Ground-state bootstrap of a Kerr oscillator with one- and two-photon driving

A bosonic mode a has, with no cut-off on the number of quanta,
  H = 0.25a†³a³ + 0.5a†²a² − 0.25(a† + a) + (a†² + a²).
Bound its lowest eigenvalue E₀ on both sides.

Bounds, including derived ones, are rounded outwards (lower ones down, upper ones up). Widths and growth factors come from the printed numbers, and keep two significant digits.

Means are taken in a ground state, averaged over complex conjugation, so they are real. The equation of motion is
  [a, H] = 0.75a†²a³ + a†a² + 2a† − 0.25
For y(m, n) = ⟨a†ᵐaⁿ⟩, stationarity is the recursion
  0.75(m − n) y(m + 2, n + 2) + 0.25(m − n)(3m + 3n + 1) y(m + 1, n + 1) − 2n y(m + 1, n − 1) + 0.25(m − n)(m² + mn + n² − m − n) y(m, n) + 2m y(m − 1, n + 1) + 0.25n y(m, n − 1) − 0.25m y(m − 1, n) − n(n − 1) y(m, n − 2) + m(m − 1) y(m − 2, n) = 0
Some of its first cases, as ⟨[O, H]⟩ = 0, are
  O = a: 0.75⟨a†²a³⟩ + ⟨a†a²⟩ + 2⟨a⟩ − 0.25 = 0
  O = a²: 1.5⟨a†²a⁴⟩ + 3.5⟨a†a³⟩ + ⟨a²⟩ + 4⟨a†a⟩ − 0.5⟨a⟩ + 2 = 0
  O = a†a²: 0.75⟨a†³a⁴⟩ + 2.5⟨a†²a³⟩ − 2⟨a³⟩ + 5⟨a†a²⟩ + 0.25⟨a²⟩ − 0.5⟨a†a⟩ + 2⟨a⟩ = 0
  O = a³: 2.25⟨a†²a⁵⟩ + 7.5⟨a†a⁴⟩ + 4.5⟨a³⟩ + 6⟨a†a²⟩ − 0.75⟨a²⟩ + 6⟨a⟩ = 0
No operator lowers the ground energy, so ⟨O†[H, O]⟩ ≥ 0:
  O = a: −0.75⟨a†³a³⟩ − ⟨a†²a²⟩ − 2⟨a²⟩ + 0.25⟨a⟩ ≥ 0
  O = a†: 0.75⟨a†³a³⟩ + 3.25⟨a†²a²⟩ + 2⟨a²⟩ + 2⟨a†a⟩ − 0.25⟨a⟩ ≥ 0
  O = a†a: −4⟨a²⟩ + 0.25⟨a⟩ ≥ 0
  O = a²: −1.5⟨a†⁴a⁴⟩ − 3.5⟨a†³a³⟩ − 4⟨a†a³⟩ − ⟨a†²a²⟩ + 0.5⟨a†a²⟩ − 2⟨a²⟩ ≥ 0
  O = a†²: 1.5⟨a†⁴a⁴⟩ + 15.5⟨a†³a³⟩ + 4⟨a†a³⟩ + 40⟨a†²a²⟩ − 0.5⟨a†a²⟩ + 10⟨a²⟩ + 25⟨a†a⟩ − ⟨a⟩ + 2 ≥ 0

For a short certificate, H equals −1.426 + v†Gv, where the positive pivots of G's Gaussian elimination show that it is a sum of squares:
  v = (a³, a†²a, a², a†a, a, a†, 1), G = [0.22039, 0, 0.01249, −0.01886, 0.1967, 0, 0.0624; 0, 0.02961, 0.01886, −0.01249, −0.07371, −0.09178, 0.04755; 0.01249, 0.01886, 0.53303, −0.12299, −0.0879, −0.0624, 0.7707; −0.01886, −0.01249, −0.12299, 0.03209, 0.02573, 0.0396, −0.187; 0.1967, −0.07371, −0.0879, 0.02573, 0.36491, 0.2293, −0.1366; 0, −0.09178, −0.0624, 0.0396, 0.2293, 0.2849, −0.153; 0.0624, 0.04755, 0.7707, −0.187, −0.1366, −0.153, 1.1411], pivots ≈ 0.22, 0.030, 0.52, 2.5×10⁻⁴, 6.3×10⁻⁴, 9.6×10⁻⁵, 0.0033
So E₀ ≥ −1.426.

By themselves, squares O†O with O above degree 3 add nothing, since their leading terms can't cancel. They count in the rows that impose both ⟨O†O⟩ ≥ 0 and ⟨O†[H, O]⟩ ≥ 0. The table has the least and greatest ⟨H⟩ that the constraints allow, for all O up to a degree, from exactly checked semidefinite duals. The width between them is relative to 0.125, the best upper bound's gain over the best coherent state, whose energy is about −1.278.

constraints | free moments | lower | upper | width | seconds
squares only | 15 | −1.4047 | none | — | 0.02
both, degree 3 | 17 | −1.4047 | −1.159 | 2.0 | 0.06
both, degree 4 | 22 | −1.4025438 | −1.332 | 0.56 | 0.1
both, degree 5 | 27 | −1.402539896 | −1.3989 | 0.029 | 0.2
both, degree 6 | 32 | −1.402539896 | −1.402539895 | 8.0×10⁻⁹ | 0.6

A trial state with 70 oscillator states gives E₀ ≤ −1.402539895. With constraints left out at degree 5, and a looser tolerance that alone can cost up to 2×10⁻⁹, each bound's distance from the opposite end of the best interval, [−1.402539896, −1.402539895], grows by the factor in brackets:

restriction | lower | upper
O above degree 3 only annihilates | −1.4041 (×1.6×10⁶) | −1.330 (×20)
O above degree 3 has at most one creation operator | −1.4025461 (×6200) | −1.331 (×20)
⟨O†[H, O]⟩ ≥ 0 only to degree 4, stationarity kept | −1.402539897 (×2.0) | −1.335 (×19)
⟨O†O⟩ only to degree 4 | −1.402539897 (×2.0) | −1.341 (×17)

With ⟨H⟩ at most the trial state's energy, the constraints bound other means, beside uncertified values.

mean of | certified at degree 5 | an optimum with squares only
a†a | [1.07795, 1.07796] | 1.08
a†²a² | [1.35867, 1.35868] | 1.37
a† + a | [0.13613, 0.13614] | 0.14
a†² + a² | [−2.27915, −2.27914] | −2.29

The best coherent state, rounded to a = 0.1 + i, gives E₀ ≤ −1.262. On the Fock states |0⟩, |1⟩, |2⟩, |3⟩, |4⟩,
  H = [0, −0.25, √2, 0, 0; −0.25, 0, −0.25√2, √6, 0; √2, −0.25√2, 1, −0.25√3, 2√3; 0, √6, −0.25√3, 4.5, −0.5; 0, 0, 2√3, −0.5, 12],
and the vector (1, 0.1, −0.95, −0.09, 0.24) gives E₀ ≤ −1.372. The ratio ⟨a†²a²⟩/⟨a†a⟩² is in [1.1692, 1.1693], so the quanta are bunched. The variance of a + a† is in [0.8582, 0.8583], below the vacuum's 1.